Young-diagram inequalities for the SU(4) three-leg ladder

For each n ∈ ℤ, the sites aₙ, bₙ and cₙ have four states (colours), P swaps two sites, and

H = Σₙ [P(aₙ, aₙ₊₁) + P(bₙ, bₙ₊₁) + P(cₙ, cₙ₊₁) − 2 [P(aₙ, bₙ) + P(bₙ, cₙ)]].

Bound the ground-state energy per cell, e, in exact rationals.

Bounds and percentage ranges are rounded outwards (lower ends down, upper ends up). The gap and percentages come from the printed bounds.

Averaged over n, let x = ⟨P(aₙ, aₙ₊₁) + P(cₙ, cₙ₊₁)⟩/2, y = ⟨P(bₙ, bₙ₊₁)⟩ and z = ⟨P(aₙ, bₙ) + P(bₙ, cₙ)⟩/2, so that e = 2x + y − 4z. A block here is two groups of sites, with one coupling inside each and one between them. The sum P(A) of all swaps in a group equals Σ(column − row) over the boxes of its Young diagram, which has at most four rows and is written by row lengths. The swaps across are P(A; B) = P(A ∪ B) − P(A) − P(B), and α⊗β → γ gives the diagrams of A, B and A ∪ B. A block's lowest level, averaged over its images under the lattice's symmetries, is a linear inequality on the means, and a linear program combines these.

Single bonds give x ≥ −1, y ≥ −1 and z ≤ 1, so e ≥ −2 − 1 − 4 = −7. Such blocks of three, four, five or six gain nothing in x, y and z alone.

All two-group blocks of up to six among seven consecutive sites (ordered a₁, b₁, c₁, a₂, …), with 10 unknowns, stay at −7.

From above, take products of antisymmetrized blocks. A swap is −1 inside one, and between blocks its mean is the chance of equal colours. Periods of 1, 2, 3 and 4 cells were searched.
- Single sites, repeated every two cells: give colour 1 to a₁, b₁, c₁ and colour 2 to a₂, b₂, c₂. Then x = 0, y = 0 and z = 1, so e ≤ −4.
- Pairs: nothing lower was found.
- Up to four sites: nothing lower was found.

Numerically, weighted clusters of 8 sites certify e ≥ −5.677 (2 s for the best cluster tried), and a matrix-product state of bond dimension 32 certifies e ≤ −5.183 (14 s). The gap between the rational bounds −7 and −4 is 3.00, about 61% of the best upper bound's depth below the infinite-temperature energy of −0.25. By the numerical bounds, the rational lower bound's own error is 44 to 61% of that gap.

The matrix-product state has x = −0.5322, y = −0.4285 and z = 0.9227 (uncertified). Its excess over −7, which includes its own error, is the sum of each inequality's slack times its multiplier:

inequality | slack | multiplier | product
x ≥ −1 | 0.4678 | 2 | 0.9356
y ≥ −1 | 0.5715 | 1 | 0.5715
z ≤ 1 | 0.0773 | 4 | 0.3092

These products, from the rounded means, add up to 1.8163.